Low levels of a sum of two powers, bounded by tangent power laws

In the continuum in three dimensions, H = −∇² + V(r) (ħ = 1, mass ½), with V(r) = √r − 4/r. A level (n,ℓ) has n radial nodes and angular momentum ℓ. Bound (0,0), (0,1), (1,0), (0,2), (1,1), (0,3), (1,2), (1,3) and (3,0), with errors relative to each level's kinetic energy.

Bounds are rounded outwards (lower ones down, upper ones up). Errors and gaps come from the printed numbers.

Here V′ = 4/r² + 0.5/√r is positive, and V″ = −8/r³ − 0.25/r^(3/2). If V is a convex function of h(r), each tangent c + a h lies below V and bounds every level from below, by min–max. Concavity gives upper bounds. Any contact radius t is valid. The tables round the best t, and give the tangent's a and c, the level in the potential a h, and the bound that results. Errors are measured from the middle of the node count's intervals, in the last table.

For h = −1/r, rV″ + 2V′ = 0.75/√r is positive, so V is convex in h. Then a = 4 + 0.5t^(3/2) and c = 1.5√t. The Coulomb levels give E ≥ c − 0.25a²/N², with N = n + ℓ + 1. This is best where t³V′ = 4t + 0.5t^(5/2) equals 2N².
level | N | t | a | c | level of a h | lower | error
(0,0) | 1 | 0.48 | 4.1663 | 1.0392 | −4.3395 | −3.31 | 2.9%
(0,1) | 2 | 1.6 | 5.012 | 1.897 | −1.570 | 0.32 | 7.2%
(1,0) | 2 | 1.6 | 5.012 | 1.897 | −1.570 | 0.32 | 16%
(0,2) | 3 | 2.8 | 6.3426 | 2.5100 | −1.1175 | 1.392 | 8.0%
(1,1) | 3 | 2.8 | 6.3426 | 2.510 | −1.117 | 1.39 | 21%
(0,3) | 4 | 4 | 8.0000 | 3.0000 | −1.0000 | 2.000 | 7.8%
(1,2) | 4 | 4 | 8.000 | 3.000 | −1.000 | 2.00 | 22%
(1,3) | 5 | 5.1 | 9.759 | 3.387 | −0.952 | 2.43 | 21%
(3,0) | 4 | 4 | 8.000 | 3.000 | −1.000 | 2.00 | 39%

For h = r², rV″ − V′ = −12/r² − 0.75/√r is negative, so V is concave in h. Then a = 2/t³ + 0.25/t^(3/2) and c = 0.75√t − 6/t. The oscillator gives E ≤ c + M√a, with M = 4n + 2ℓ + 3. This is best where t³V′ = 4t + 0.5t^(5/2) equals 0.5M².
level | M | t | a | c | level of a h | upper | error
(0,0) | 3 | 1 | 2.250 | −5.250 | 4.500 | −0.75 | 55%
(0,1) | 5 | 2.2 | 0.2644 | −1.615 | 2.571 | 0.96 | 33%
(1,0) | 7 | 3.4 | 0.09076 | −0.382 | 2.109 | 1.73 | 69%
(0,2) | 7 | 3.4 | 0.09076 | −0.382 | 2.109 | 1.73 | 21%
(1,1) | 9 | 4.6 | 0.04589 | 0.304 | 1.928 | 2.24 | 49%
(0,3) | 9 | 4.6 | 0.04589 | 0.304 | 1.928 | 2.24 | 16%
(1,2) | 11 | 5.6 | 0.03025 | 0.703 | 1.913 | 2.62 | 37%
(1,3) | 13 | 6.7 | 0.02107 | 1.046 | 1.887 | 2.94 | 29%
(3,0) | 15 | 7.7 | 0.01608 | 1.302 | 1.902 | 3.21 | 65%

For h = √r, rV″ + V′/2 = −6/r² is negative, so V is concave in h. Then a = 8/t^(3/2) + 1 and c = −12/t. By scaling, E ≤ c + ε a^(4/5), where ε is a node-count bound for −∇² + √r.
level | ε | t | a | c | level of a h | upper | error
(0,0) | 1.8334 | 0.78 | 12.613 | −15.385 | 13.929 | −1.45 | 39%
(0,1) | 2.3005 | 1.96 | 3.9155 | −6.122 | 6.856 | 0.74 | 19%
(1,0) | 2.5507 | 2.8 | 2.7075 | −4.286 | 5.659 | 1.38 | 48%
(0,2) | 2.6576 | 3.2 | 2.3975 | −3.750 | 5.349 | 1.60 | 10%
(1,1) | 2.8544 | 3.9 | 2.039 | −3.077 | 5.047 | 1.97 | 27%
(0,3) | 2.9545 | 4.3 | 1.8972 | −2.7907 | 4.9314 | 2.141 | 6.0%
(1,2) | 3.1204 | 5 | 1.7155 | −2.400 | 4.805 | 2.41 | 17%
(1,3) | 3.3576 | 6.1 | 1.531 | −1.967 | 4.721 | 2.76 | 12%
(3,0) | 3.4522 | 6.5 | 1.4827 | −1.846 | 4.731 | 2.89 | 38%

A validated node count gives the true levels. They are shown with the gap between the best bounds above, the uncertified kinetic energy and mean radius, and the local power 1 + rV″/V′ there:
level | E between | envelope gap | ⟨T⟩ | ⟨r⟩ | power
(0,0) | −3.181 and −3.180 | 42% | 4.39 | 0.708 | −0.90
(0,1) | 0.434 and 0.435 | 26% | 1.60 | 1.93 | −0.62
(1,0) | 0.580 and 0.581 | 63% | 1.67 | 2.38 | −0.53
(0,2) | 1.4841 and 1.4842 | 18% | 1.15 | 3.18 | −0.38
(1,1) | 1.645 and 1.646 | 48% | 1.21 | 3.81 | −0.28
(0,3) | 2.0796 and 2.0797 | 14% | 1.02 | 4.36 | −0.20
(1,2) | 2.230 and 2.231 | 39% | 1.06 | 5.04 | −0.12
(1,3) | 2.643 and 2.644 | 33% | 1.01 | 6.16 | −0.02
(3,0) | 2.452 and 2.453 | 77% | 1.16 | 6.10 | −0.02

Of the eight steps between these levels in order of energy, the envelopes prove (0,0) < (0,1), (1,0) < (0,2) and (1,1) < (0,3). Convexity in −1/r itself (Baumgartner–Grosse–Martin) puts (1,0) above (0,1), (1,1) above (0,2) and (1,2) above (0,3), in fact by 0.15, 0.16 and 0.15. Concavity in r² puts (1,0) below (0,2) and (1,1) below (0,3), in fact by 0.90 and 0.43.